Moments of a positive wave function for a sextic potential in five dimensions

(a) A particle in five dimensions has H = −∇² + V with V = r⁶/4 − r⁴/2 − 6r² (ħ²/2m = 1). E₀ is its lowest energy. Enclose E₀ by the method of Handy and Bessis, with no trial state.
(b) E₀ is its lowest energy with angular momentum ℓ = 2. The rest is as in (a).
(c) E₀ is its lowest energy with angular momentum ℓ = 3. The rest is as in (a).

Bounds are rounded outwards (lower ones down, upper ones up). Gaps and percentages come from the rounded numbers as printed.

(a) The ground state has no node, so work among radial states. Here ∇²ψ = ψ″ + 4ψ′/r, with weight r⁴.

The lowest eigenfunction ψ is positive, so μₙ = (r²ⁿ e^(r²/4 − r⁴/8), ψ) are moments of a positive measure; set μ₀ = 1. Moving H onto the test function gives Eμₙ = (H(r²ⁿ e^(r²/4 − r⁴/8)), ψ), which fixes each next moment.

Eμ₀ = −5μ₀/2 − 11μ₁/4 gives μ₁ = (−4E − 10)/11. Now μ₁ ≥ 0, that is E ≤ −2.5.

Eμ₁ = −10μ₀ − 9μ₁/2 − 3μ₂/4 gives μ₂ = (16E² + 112E − 260)/33. By Cauchy–Schwarz, μ₀μ₂ − μ₁² ≥ 0, that is 16E² + 124E − 395 ≥ 0. Its real zeros are near −10.1760 and 2.43. It is negative on [−10.17, −2.5], so E₀ < −10.17.

Eμ₂ = −28μ₁ − 13μ₂/2 + 5μ₃/4 gives μ₃ = (64E³ + 864E² + 528E − 10120)/165. By Cauchy–Schwarz, μ₁μ₃ − μ₂² ≥ 0, that is −64E⁴ − 944E³ − 1668E² + 12400E − 1075 ≥ 0. Its real zeros are near −10.49051, −6.97, 0.0878 and 2.62. It is negative for E ≤ −10.491, so E₀ > −10.491.

Eμ₃ = −54μ₂ − 17μ₃/2 + 13μ₄/4 gives μ₄ = (256E⁴ + 5632E³ + 48768E² + 98432E − 624880)/2145. By Cauchy–Schwarz, μ₂μ₄ − μ₃² ≥ 0, that is −256E⁶ − 6592E⁵ − 30160E⁴ + 256576E³ + 1292536E² − 2648180E − 4055025 ≥ 0. Its real zeros are near −15.5, −10.40643, −6.62, −1.09, 2.59 and 5.26. It is negative on [−10.406, −10.17], so E₀ < −10.406.

So −10.491 ≤ E₀ ≤ −10.406, a gap of 1.4% of the zero-point energy (5.98). Numerically (uncertified) E₀ ≈ −10.4368. On the same scale the lower bound misses it by 0.91%, and the upper bounds −2.500, −10.170 and −10.406 by 133%, 4.5% and 0.52%.

(b) Writing ψ = r²Yf(r), with Y a spherical harmonic, makes f a radial function in 9 dimensions, with ∇²f = f″ + 8f′/r and weight r⁸.

The lowest eigenfunction f is positive, so μₙ = (r²ⁿ e^(r²/4 − r⁴/8), f) are moments of a positive measure; set μ₀ = 1. Moving H onto the test function gives Eμₙ = (H(r²ⁿ e^(r²/4 − r⁴/8)), f), which fixes each next moment.

Eμ₀ = −9μ₀/2 − 3μ₁/4 gives μ₁ = (−4E − 18)/3. Now μ₁ ≥ 0, that is E ≤ −4.5.

Eμ₁ = −18μ₀ − 13μ₁/2 + 5μ₂/4 gives μ₂ = (−16E² − 176E − 252)/15. By Cauchy–Schwarz, μ₀μ₂ − μ₁² ≥ 0, that is −16E² − 156E − 297 ≥ 0. Its real zeros are near −7.15604 and −2.59. It is negative for E ≤ −7.157, so E₀ > −7.157.

Eμ₂ = −44μ₁ − 17μ₂/2 + 13μ₃/4 gives μ₃ = (−64E³ − 1248E² − 10512E − 24408)/195. By Cauchy–Schwarz, μ₁μ₃ − μ₂² ≥ 0, that is −64E⁴ − 1328E³ − 5780E² + 8784E + 42849 ≥ 0. Its real zeros are near −13.7, −7.00107, −2.68 and 2.61. It is negative on [−7.001, −4.5], so E₀ < −7.001.

So −7.157 ≤ E₀ ≤ −7.001, a gap of 1.7% of the height above the bottom of the well (9.35). Numerically (uncertified) E₀ ≈ −7.0677. On the same scale the lower bound misses it by 0.96%, and the upper bounds −4.500 and −7.001 by 27% and 0.71%.

(c) Writing ψ = r³Yf(r), with Y a spherical harmonic, makes f a radial function in 11 dimensions, with ∇²f = f″ + 10f′/r and weight r¹⁰.

Eμ₀ = μ₁/4 − 11μ₀/2 gives μ₁ = 4E + 22. Now μ₁ ≥ 0, that is E ≥ −5.5.

Eμ₁ = −22μ₀ − 15μ₁/2 + 9μ₂/4 gives μ₂ = (16E² + 208E + 748)/9. By Cauchy–Schwarz, μ₀μ₂ − μ₁² ≥ 0, that is −16E² − 172E − 451 ≥ 0. Its real zeros are near −6.21 and −4.53647. It is negative for E ≥ −4.536, so E₀ < −4.536.

Eμ₂ = −52μ₁ − 19μ₂/2 + 17μ₃/4 gives μ₃ = (64E³ + 1440E² + 18384E + 69608)/153. By Cauchy–Schwarz, μ₁μ₃ − μ₂² ≥ 0, that is −64E⁴ − 1520E³ − 6108E² + 26752E + 133463 ≥ 0. Its real zeros are near −17.2, −6.16, −4.64087 and 4.24. It is negative on [−5.5, −4.641], so E₀ > −4.641.

So −4.641 ≤ E₀ ≤ −4.536, a gap of 0.89% of the height above the bottom of the well (11.8). Numerically (uncertified) E₀ ≈ −4.5842. On the same scale the lower bounds −5.500 and −4.641 miss it by 7.8% and 0.48%, and the upper by 0.41%.